OHe⁹⁺ at a bond length of 1.5, 3pπ state: a lower bound for an excited state, by cutting at its nodes

An electron moves around two fixed nuclei on the z axis: A, of charge 8, at z = −0.75, and B, of charge 2, at z = 0.75. Its distances are a from A and b from B. In atomic units, without the constant Coulomb energy between A and B,
  H = −∇²/2 + V, with V = −8/a − 2/b.
Use the prolate spheroidal coordinates λ = 2(a + b)/3 and μ = 2(a − b)/3, and let p = λ² − μ², so that λ ≥ 1, −1 ≤ μ ≤ 1 and V = 8μ/p − 40λ/(3p). The eigenfunctions with angular momentum 1 about the axis can be taken to be (x + iy) times a function of λ times a function of μ. E is the energy of the one with one node in λ and no nodes in μ, named here by its united-atom limit. Numerically, E ≈ −4.46285 (computed). The task is to prove E ≥ −4.466 without a basis set.

With the factor x + iy taken out, 1.125p(H + 4.466) acts as the sum of
  L = −(λ² − 1)∂²/∂λ² − 4λ∂/∂λ + 5.02425λ² − 15λ and
  M = −(1 − μ²)∂²/∂μ² + 4μ∂/∂μ + 9μ − 5.02425μ².
Let F be L's eigenvalue with one node, and G be M's with no nodes. If −4.466 is replaced by a higher energy, F + G falls, because p > 0, and it vanishes at E. So the claim is that F + G ≥ 0. Numerically F ≈ 5.0580 and G ≈ −5.0453, so the two lower bounds can afford to lose 0.0127 between them.

To bound an eigenvalue with n nodes, cut the range at any n points. Vanishing there is n conditions, so by the min–max principle the eigenvalue is at least the lowest of the pieces' own lowest eigenvalues, for functions that vanish at the cuts. Nothing is lost if the cuts are at the true nodes. By Barta's inequality, a piece's lowest eigenvalue is at least the infimum of w = Lφ/φ, or Mφ/φ, for any smooth φ that is positive inside it. Take φ to be exp(−S) times a factor that vanishes at the cuts, with separate coefficients in S on each piece. Each round works on one variable, and first tries moving its cuts, if any are free to move. If there are none, or that wins back too little of the loss, it adds a term instead. The terms to try are drawn at random from a short list, with some constants sized from the computed mean of λ on its outermost piece. They are judged by the total over the pieces, since moving the cuts can share out a gain. Optimized values are only computed. The losses come from the printed numbers, as does the final percentage, which is rounded up.

A hydrogen-like 3p orbital with this energy has its radial node at r ≈ 0.669. At that distance from the axis in the midplane, λ = √(1 + 16r²/9), so first cut at λ = 1.3. With only λ in S, some piece has no bound (computed), so include ln(λ) too.
On 1 ≤ λ ≤ 1.3, with φ = (1.3 − λ) exp(−αλ − β ln(λ)),
  w = −β(λ² − 1)/λ² + 4β + (4α − 15)λ + 5.02425λ² − 2β(λ² − 1)/(λ(1.3 − λ)) − 2α(λ² − 1)/(1.3 − λ) + 4λ/(1.3 − λ) − (β/λ + α)²(λ² − 1).
The best choice is α ≈ 4.33 and β ≈ −0.865, for which inf w ≈ 17.2.
On λ ≥ 1.3, with φ = (λ − 1.3) exp(−αλ − β ln(λ)),
  w = −β(λ² − 1)/λ² + 4β + (4α − 15)λ + 5.02425λ² + 2β(λ² − 1)/(λ(λ − 1.3)) + 2α(λ² − 1)/(λ − 1.3) − 4λ/(λ − 1.3) − (β/λ + α)²(λ² − 1).
The best choice is α ≈ 0.511 and β ≈ 4.24, for which inf w ≈ −2.5.

μ needs no cut.
On −1 ≤ μ ≤ 1, with φ = exp(−αμ),
  w = −α²(1 − μ²) + (9 − 4α)μ − 5.02425μ².
The best choice is α ≈ 2.245, for which inf w ≈ −5.0464.

Round 1. The bounds lose 7.6 on F and 0.0011 on G, so work on F. The lowest piece is λ ≥ 1.3. A piece's level rises as it shrinks, so adjust the cut numerically, towards equal bounds. Rounded, the new cut is at λ = 1.5854, and inf w on the pieces is 5.0462 and 5.0439.

Round 2. The bounds lose 0.014 on F and 0.0011 on G, so work on F. An attempt to move the cut gains little. The piece whose bound is furthest below its own computed level is λ ≥ 1.5854, where the best S is about 2.20604λ − 0.176 ln(λ), for which w is 5.090, 5.064, 5.052, 5.750 and 11.100 at λ = 1.7, 2.1, 2.9, 5 and 9.2. Try another term in S:
  term | inf w on each piece
  ln(3 + λ) | 5.0494, 5.0578
  ln(1 + λ) | 5.0495, 5.0650
  1/λ | 5.0495, 5.0646
  λ² | 5.0492, 5.0439
  1/(1 + λ) | 5.0494, 5.0479
On the unbounded piece, λ² or λ³ would send w to −∞, so neither is ever used there, and the last entry in such a row is just the old bound.
Keep ln(1 + λ), which has the highest total, so that S = αλ + β ln(λ) + γ ln(1 + λ).

The bounds are now about 5.0495 and −5.0464, whose sum is safely positive. So it is enough to prove F ≥ 5.048 and G ≥ −5.048. On each piece, try subsets of the terms, and keep the fewest that leave room for rounding. Round their coefficients one at a time, optimizing the rest again. With these rounded coefficients, each piece's inequality is one for a polynomial on an interval, and is proved by Bernstein subdivision:
  1 ≤ λ ≤ 1.5854: φ = (1.5854 − λ) exp(−S) with S = 2.2536λ − 0.41 ln(1 + λ) gives w ≥ 5.048
  λ ≥ 1.5854: φ = (λ − 1.5854) exp(−S) with S = 2.241λ − 0.37 ln(1 + λ) gives w ≥ 5.048
  −1 ≤ μ ≤ 1: φ = exp(−S) with S = 2.245μ gives w ≥ −5.048
Hence F + G ≥ 0, and E ≥ −4.466, which is within 0.071% of the computed E.